Anticommuting sets for a multi-spin Ising model in a transverse field on an infinite decorated chain of four sites per cell

Each site has a spin ½ with Pauli matrices X, Y, Z, and a string is a product of these. H is the sum of h over all shifts of the site numbers by multiples of 4. Enclose the ground-state energy per cell, e₀, for
  (a) h = −Z₁Z₃Z₄Z₅ − 4X₁ − 4X₂ − 4X₃ − 5X₄
  (b) h = −2Z₁Z₃Z₄Z₅ − 2X₁ − 2X₂ − 3X₃ − 3X₄
  (c) h = −Z₁Z₃Z₄Z₅ − X₁ − X₂ − X₃ − X₄
  (d) h = −Z₁Z₃Z₄Z₅ − 2X₁ − 2X₂ − 2X₃ − 2X₄

Bounds are rounded outwards (lower ones down, upper ones up). Percentages come from the rounded numbers as printed.

(a) Giving each term its own lowest eigenvalue, e₀ ≥ −18. After averaging the state over shifts, a string and its shifts have the same mean. These terms anticommute:
  Z₁Z₃Z₄Z₅ with X₁, X₃, X₄, X₅
A sum Σ aP of mutually anticommuting strings squares to Σ a², so it is at least −√(Σ a²). Splitting the terms into such groups,
  −5X₄ − Z₁Z₃Z₄Z₅ ≥ −√(25 + 1) = −√26
  −4X₁ − 4X₂ − 4X₃ ≥ −12 (term by term)
and e₀ ≥ −12 − √26 ≥ −17.0991.

Putting a = ⟨P⟩ gives Σ⟨P⟩² ≤ 1 on any such set. These inequalities can be added with weights, even where the sets overlap. The weighted sets
  4 × {X₂}
  4 × {Z₁Z₃Z₄Z₅, X₁}
  4 × {Z₁Z₃Z₄Z₅, X₃}
  5 × {Z₁Z₃Z₄Z₅, X₄}
add up to 13⟨Z₁Z₃Z₄Z₅⟩² + 4⟨X₁⟩² + 4⟨X₂⟩² + 4⟨X₃⟩² + 5⟨X₄⟩² ≤ 17. By Cauchy–Schwarz, with each squared coupling divided by its coefficient in that sum,
  ⟨h⟩² ≤ 17·(1/13 + 16/4 + 16/4 + 16/4 + 25/5) = 3774/13,
so e₀ ≥ −17.0385.

For an upper bound, take the state with X₁ = X₂ = X₃ = X₄ = 1, repeated every four sites. Only products of the fixed strings have nonzero means, so ⟨Z₁Z₃Z₄Z₅⟩ = 0. This gives ⟨h⟩ = −4 − 4 − 4 − 5 = −17.

Hence −17.0385 ≤ e₀ ≤ −17, a gap of 0.23% of the trial energy's depth below the spectrum's mean (at 0). A ring of 12 sites gives −17.029 (uncertified).

(b) Term by term, e₀ ≥ −12. Grouping the terms,
  −3X₄ − 2Z₁Z₃Z₄Z₅ ≥ −√(9 + 4) = −√13
  −2X₁ − 2X₂ − 3X₃ ≥ −7 (term by term)
and e₀ ≥ −7 − √13 ≥ −10.6056.

The weighted sets
  2 × {X₂}
  2 × {Z₁Z₃Z₄Z₅, X₁}
  3 × {Z₁Z₃Z₄Z₅, X₃}
  3 × {Z₁Z₃Z₄Z₅, X₄}
add up to 8⟨Z₁Z₃Z₄Z₅⟩² + 2⟨X₁⟩² + 2⟨X₂⟩² + 3⟨X₃⟩² + 3⟨X₄⟩² ≤ 10. By Cauchy–Schwarz,
  ⟨h⟩² ≤ 10·(4/8 + 4/2 + 4/2 + 9/3 + 9/3) = 105,
so e₀ ≥ −√105 ≥ −10.2470.

For an upper bound, start from the state with X₁ = X₂ = X₃ = X₄ = 1, repeated every four sites. With c = cos θ and s = sin θ, U = exp(iθG/2) has U†PU = cP + i·sPG if P anticommutes with G. Apply U, with all its repeats, for
  G = Z₁Z₃Y₄Z₅, c₁ = 40/41, s₁ = 9/41
Only products of the fixed strings have nonzero means in the starting state, so ⟨Z₁Z₃Z₄Z₅⟩ = s₁ = 9/41, ⟨X₁⟩ = c₁² = 1600/1681, ⟨X₂⟩ = 1, ⟨X₃⟩ = ⟨X₄⟩ = c₁ = 40/41. This gives ⟨h⟩ = −2·(9/41) − 2·(1600/1681) − 2 − 3·(40/41) − 3·(40/41) ≤ −10.1963.

Hence −10.2470 ≤ e₀ ≤ −10.1963, a gap of 0.50% of the trial energy's depth below the spectrum's mean (at 0). A ring of 12 sites gives −10.199.

(c) Term by term, e₀ ≥ −5. Grouping the terms,
  −X₄ − Z₁Z₃Z₄Z₅ ≥ −√(1 + 1) = −√2
  −X₁ − X₂ − X₃ ≥ −3 (term by term)
and e₀ ≥ −3 − √2 ≥ −4.4143.

The weighted sets
  1 × {X₂}
  1 × {Z₁Z₃Z₄Z₅, X₁}
  1 × {Z₁Z₃Z₄Z₅, X₃}
  1 × {Z₁Z₃Z₄Z₅, X₄}
add up to 3⟨Z₁Z₃Z₄Z₅⟩² + ⟨X₁⟩² + ⟨X₂⟩² + ⟨X₃⟩² + ⟨X₄⟩² ≤ 4. By Cauchy–Schwarz,
  ⟨h⟩² ≤ 4·(1/3 + 1 + 1 + 1 + 1) = 52/3,
so e₀ ≥ −2√39/3 ≥ −4.1634.

For an upper bound, start from the state with X₁ = X₂ = X₃ = X₄ = 1, repeated every four sites. Apply U, with all its repeats, for
  G = Z₁Y₃Z₄Z₅, c₁ = 24/25, s₁ = 7/25
Then ⟨Z₁Z₃Z₄Z₅⟩ = s₁ = 7/25, ⟨X₁⟩ = c₁² = 576/625, ⟨X₂⟩ = 1, ⟨X₃⟩ = ⟨X₄⟩ = c₁ = 24/25. This gives ⟨h⟩ = −7/25 − 576/625 − 1 − 24/25 − 24/25 = −4.1216.

Hence −4.1634 ≤ e₀ ≤ −4.1216, a gap of 1.0% of the trial energy's depth below the spectrum's mean (at 0). A ring of 12 sites gives −4.124.

(d) Term by term, e₀ ≥ −9. Grouping the terms,
  −2X₄ − Z₁Z₃Z₄Z₅ ≥ −√(4 + 1) = −√5
  −2X₁ − 2X₂ − 2X₃ ≥ −6 (term by term)
and e₀ ≥ −6 − √5 ≥ −8.2361.

The weighted sets
  1 × {X₂}
  1 × {Z₁Z₃Z₄Z₅, X₁}
  1 × {Z₁Z₃Z₄Z₅, X₃}
  1 × {Z₁Z₃Z₄Z₅, X₄}
add up to 3⟨Z₁Z₃Z₄Z₅⟩² + ⟨X₁⟩² + ⟨X₂⟩² + ⟨X₃⟩² + ⟨X₄⟩² ≤ 4. By Cauchy–Schwarz,
  ⟨h⟩² ≤ 4·(1/3 + 4 + 4 + 4 + 4) = 196/3,
so e₀ ≥ −14√3/3 ≥ −8.0830.

For an upper bound, take the state with X₁ = X₂ = X₃ = X₄ = 1, repeated every four sites. Then ⟨Z₁Z₃Z₄Z₅⟩ = 0. This gives ⟨h⟩ = −2 − 2 − 2 − 2 = −8.

Hence −8.0830 ≤ e₀ ≤ −8, a gap of 1.0% of the trial energy's depth below the spectrum's mean (at 0). A ring of 12 sites gives −8.062.